The order of the low levels of H₅³⁺ (fan of three triangles, R = 1.25 bohr)

Two electrons move in the continuum around fixed nuclei: H(2), H(3), H(4) and H(5) follow each other at steps of 60° on a circle of radius R about H(1), where R = 1.25. In atomic units Ĥ = h₁ + h₂ + 1/r₁₂, with h = −∇²/2 − 1/r_H(1) − 1/r_H(2) − 1/r_H(3) − 1/r_H(4) − 1/r_H(5). Energies omit the nuclear repulsion, 7·1/1.25 + 2·1/2.165 + 1/2.5 ≈ 6.924. The point group is C2v, with H(1) at (0, 0, −0.43), H(2) at (0, 1.25, −0.43) and H(3) at (0, 0.63, 0.65) and the others placed by symmetry. Levels are numbered 1¹A₁, 2¹A₁, … in each sector. How much of their order can be proved?

Bounds are rounded outwards (lower ones down, upper ones up). Gaps come from the printed numbers.

The states of h below −0.61 are counted by the eigenvalues above 1 of its Birman–Schwinger kernel. Expanding that in 1425 Sturmians, with a bound on the rest, shows that eigenvalue number 30 is at most 0.971, so there are only 29: 12×a₁ + 7×b₂ + 7×b₁ + 3×a₂. Gaussian orbitals |i⟩ approximate those, and 4×a₁ + 2×b₂ + a₂ + b₁ more allow for correlation. Bounds on their residuals prove h ≥ Σ eᵢ|i⟩⟨i| − 0.61(1 − P), where P projects on all 37. These are the main ones used below, with their radius about the centre of charge, their mean inverse distance from each kind of centre (which shows where they sit) and their e:

orbital | √⟨r²⟩ | ⟨1/r_H(1)⟩ | ⟨1/r_H(2)⟩ | ⟨1/r_H(3)⟩ | e
1a₁ | 1.06 | 1.25 | 0.77 | 1.02 | −3.706
1b₂ | 1.50 | 0.78 | 0.90 | 0.82 | −2.688
2a₁ | 1.50 | 0.90 | 0.65 | 0.87 | −2.389
1b₁ | 1.75 | 0.69 | 0.55 | 0.63 | −1.966
3a₁ | 2.1 | 0.78 | 0.67 | 0.58 | −1.763
2b₂ | 2.1 | 0.57 | 0.61 | 0.70 | −1.544
4a₁ | 2.4 | 0.53 | 0.52 | 0.49 | −1.451
1a₂ | 2.5 | 0.48 | 0.48 | 0.47 | −1.298
3b₂ | 3.2 | 0.41 | 0.42 | 0.42 | −1.210

Without repulsion a configuration has its bare energy, the sum of its e. A state with an electron outside P is only known to lie above −3.706 − 0.61 = −4.316, a ceiling on every bound from these orbitals. Bazley's projection restores part of the repulsion: by Cauchy–Schwarz, 1/r₁₂ is at least the operator that is (Q r₁₂ Q)⁻¹ on a set Q of configurations and 0 elsewhere, so that replacement lowers every level. Here Q holds all 1369 products, and the true Ĥ in the same space gives upper bounds (35 s). Each gap is relative to the level's distance below the one-electron ion at −3.703.

level | leading configuration (uncertified) | its bare energy | lower | upper | gap
1¹A₁ | (1a₁)² 96% | −3.706 − 3.706 = −7.412 | −6.588 | −6.541 | 1.7%
1³B₂ | 1a₁ 1b₂ 99% | −3.706 − 2.688 = −6.394 | −5.843 | −5.829 | 0.66%
1¹B₂ | 1a₁ 1b₂ 95% | −3.706 − 2.688 = −6.394 | −5.608 | −5.550 | 3.1%
1³A₁ | 1a₁ 2a₁ 98% | −3.706 − 2.389 = −6.095 | −5.528 | −5.512 | 0.88%
2¹A₁ | 1a₁ 2a₁ 93% | −3.706 − 2.389 = −6.095 | −5.338 | −5.291 | 3.0%
1³B₁ | 1a₁ 1b₁ 97% | −3.706 − 1.966 = −5.672 | −5.146 | −5.124 | 1.5%
1¹B₁ | 1a₁ 1b₁ 93% | −3.706 − 1.966 = −5.672 | −5.057 | −5.010 | 3.6%
2³A₁ | 1a₁ 3a₁ 95% | −3.706 − 1.763 = −5.469 | −4.986 | −4.972 | 1.1%
3¹A₁ | 1a₁ 3a₁ 71% | −3.706 − 1.763 = −5.469 | −4.929 | −4.893 | 3.0%
4¹A₁ | 1a₁ 4a₁ 53% | −3.706 − 1.451 = −5.157 | −4.779 | −4.760 | 1.8%
2¹B₂ | 1a₁ 2b₂ 77% | −3.706 − 1.544 = −5.250 | −4.779 | −4.760 | 1.8%
2³B₂ | 1a₁ 2b₂ 95% | −3.706 − 1.544 = −5.250 | −4.762 | −4.740 | 2.1%
3³A₁ | 1a₁ 4a₁ 94% | −3.706 − 1.451 = −5.157 | −4.720 | −4.702 | 1.8%
5¹A₁ | (1b₂)² 42% | −2.688 − 2.688 = −5.376 | −4.637 | −4.577 | 6.9%
1³A₂ | 1a₁ 1a₂ 94% | −3.706 − 1.298 = −5.004 | −4.590 | −4.573 | 2.0%
1¹A₂ | 1a₁ 1a₂ 91% | −3.706 − 1.298 = −5.004 | −4.589 | −4.572 | 2.0%
3³B₂ | 1a₁ 3b₂ 95% | −3.706 − 1.210 = −4.916 | −4.570 | −4.557 | 1.5%

The same calculation puts every other level at −4.548 or above, so exactly 9·1 + 8·3 = 33 states lie lower, counting each level's spin and spatial degeneracy. The proved order is 1¹A₁ < 1³B₂ < 1¹B₂ < 1³A₁ < 2¹A₁ < 1³B₁ < 1¹B₁ < 2³A₁ < 3¹A₁ < {4¹A₁, 2¹B₂, 2³B₂} < 3³A₁ < {5¹A₁, 1³A₂, 1¹A₂} < 3³B₂, with overlapping enclosures in braces.

Separate Temple–Lehmann bounds with correlated Gaussians narrow 1¹A₁ to [−6.5469043, −6.5468780], 1³B₂ to [−5.8306136, −5.8305757] and 1¹B₂ to [−5.5591525, −5.5590704].

Where one configuration makes up at least half of both a triplet and a singlet of the same symmetry, the best of these enclosures test Hund's rule. The means are those of the pure configuration in each spin:

configuration | levels | ⟨r₁₂⟩ | ⟨1/r₁₂⟩ | singlet − triplet | lower level
1a₁ 1b₂ | 1³B₂, 1¹B₂ | 1.98, 1.42 | 0.579, 0.919 | [0.2714232, 0.2715432] | triplet
1a₁ 2a₁ | 1³A₁, 2¹A₁ | 1.92, 1.48 | 0.600, 0.895 | [0.174, 0.237] | triplet
1a₁ 1b₁ | 1³B₁, 1¹B₁ | 2.04, 1.76 | 0.569, 0.730 | [0.067, 0.136] | triplet
1a₁ 3a₁ | 2³A₁, 3¹A₁ | 2.23, 2.13 | 0.524, 0.689 | [0.043, 0.093] | triplet
1a₁ 2b₂ | 2³B₂, 2¹B₂ | 2.18, 2.14 | 0.537, 0.619 | [−0.039, 0.002] | undecided
1a₁ 4a₁ | 3³A₁, 4¹A₁ | 2.47, 2.44 | 0.472, 0.525 | [−0.077, −0.040] | singlet
1a₁ 1a₂ | 1³A₂, 1¹A₂ | 2.54, 2.52 | 0.459, 0.490 | [−0.016, 0.018] | undecided